Chiral Rabi model with a Stark term, a Kerr term and a cross-Kerr term: lowest level of a sector

A doublet (σz = ±1, σ₊ = σ₋† = |↑⟩⟨↓|) couples to untruncated oscillators a and b. In units of a's quantum,
H = a†a + 1.25b†b + 0.25σz + 0.1σz a†a + 0.5a†²a² + 0.25a†a b†b + 0.8(aσ₊ + a†σ₋) + 0.8(b†σ₊ + bσ₋).
Enclose the lowest energy E among the states that H connects to |0,1,↓⟩ (no quanta in a, one in b).

Bounds are rounded outwards (lower ones down, upper ones up). Gaps, misses and percentage errors come from the printed numbers.

aσ₊ annihilates |0,1,↓⟩, and b†σ₊ and a†σ₋ alternately generate |0,1,↓⟩, |0,2,↑⟩, |1,2,↓⟩, |1,3,↑⟩, |2,3,↓⟩, …. In this chain d(n) = ⟨n|H|n⟩ and β(n) = ⟨n−1|H|n⟩², counting sites from 0.
|j,j+1,↓⟩: d(2j) = j + 1.25(j+1) − 0.25 − 0.1j + 0.5j(j−1) + 0.25j(j+1) = 0.75j² + 1.9j + 1, β(2j) = 0.64j.
|j,j+2,↑⟩: d(2j+1) = j + 1.25(j+2) + 0.25 + 0.1j + 0.5j(j−1) + 0.25j(j+2) = 0.75j² + 2.35j + 2.75, β(2j+1) = 0.64(j+2).
Thus d = 1, 2.75, 3.65, 5.85, 7.8, 10.45, 13.45, 16.55, … and β = 0, 1.28, 0.64, 1.92, 1.28, 2.56, 1.92, 3.2, ….

For any weight q > 0, a link can lower the energy by at most qψ(n)² + (β/q)ψ(n−1)², by a completed square. So H ≥ diag R, with R(n) = d(n) − q(n) − β(n+1)/q(n+1) and q(0) = 0. The weights q(2j) = 2j and q(2j+1) = j+2 give
R(2j) = 0.75j² + 1.9j + 1 − 2j − 0.64 = 0.75j² − 0.1j + 0.36,
R(2j+1) = 0.75j² + 2.35j + 2.75 − (j+2) − 0.32 = 0.75j² + 1.35j + 0.43.
So R = 0.36, 0.43, 1.01, 2.53, 3.16, … and E ≥ R(0) = 0.36.

Now keep sites 0 to 4 exact. For the tail, q(2j) = 1.6j and q(2j+1) = 1.6(j+2) give
R(2j) = 0.75j² + 1.9j + 1 − 1.6j − 0.4 = 0.75j² + 0.3j + 0.6,
R(2j+1) = 0.75j² + 2.35j + 2.75 − 1.6(j+2) − 0.4 = 0.75j² + 0.75j − 0.85.
Beyond site 4, R(n) ≥ R(5) = 3.65 ≥ x = 0.398, so there the pivots of H − x, eliminated inwards by p(n) = d(n) − x − β(n+1)/p(n+1), are at least q(n). From q(5) = 6.4, rounding down:
p(4): 7.402 − 2.56/6.4 → 7.002
p(3): 5.452 − 1.28/7.002 → 5.269
p(2): 3.252 − 1.92/5.269 → 2.887
p(1): 2.352 − 0.64/2.887 → 2.13
p(0): 0.602 − 1.28/2.13 → 0.001
All are positive, so E ≥ 0.398. The state ψ = (50, −27, 7, −2) has Σψ² = 3282 and Σdψ² = 2500 + 2004.75 + 178.85 + 23.4 = 4707, and the links subtract 2(1350√1.28 + 189√0.64 + 14√1.92) ≥ 3395.8, so ⟨H⟩ ≤ (4707 − 3395.8)/3282 ≤ 0.4.

The coupling lowers the level by S = d(0) − E ≈ 0.601. Each row is a separate certificate, whose pivots keep more digits than the worked ones.
last site kept | lower (pivots) | upper (chain cut there) | gap/S | time
1 | 0.357 | 0.445 | 0.15 | 3 ms
2 | 0.3982 | 0.4043 | 0.010 | 3 ms
3 | 0.39862 | 0.39910 | 8.0e-4 | 3 ms
4 | 0.398891 | 0.398903 | 2.0e-5 | 3 ms
5 | 0.39889545 | 0.39889576 | 5.2e-7 | 4 ms
6 | 0.3988956459 | 0.3988956495 | 6.0e-9 | 4 ms

The bound 0.36 misses by 6.5% of S, of which 73% is ⟨R⟩ − R(0) and 27% the dropped squares. Uncertified, ⟨a†a⟩ ≈ 0.0178, ⟨b†b⟩ ≈ 1.24 and ⟨σz⟩ ≈ −0.565.

Second-order perturbation theory about site 0 gives 1 − 1.28/1.75 ≈ 0.269, which is too low by 22% of S. Fourth order adds (1.28/1.75²)(1.28/1.75 − 0.64/2.65) ≈ 0.205, and the sum, 0.474, is too high by 12% of S.

With the couplings scaled by λ, new round weights, and the miss and S taken from each row's upper bound:
λ | bound from the least R | E | its miss/S
0.25 | 0.95000 | [0.95505, 0.95506] | 11%
0.5 | 0.8000 | [0.8282, 0.8283] | 16%
1.5 | −0.2260 | [−0.1741, −0.1740] | 4.4%
2 | −1.048 | [−0.837, −0.836] | 12%
3 | −2.754 | [−2.353, −2.352] | 12%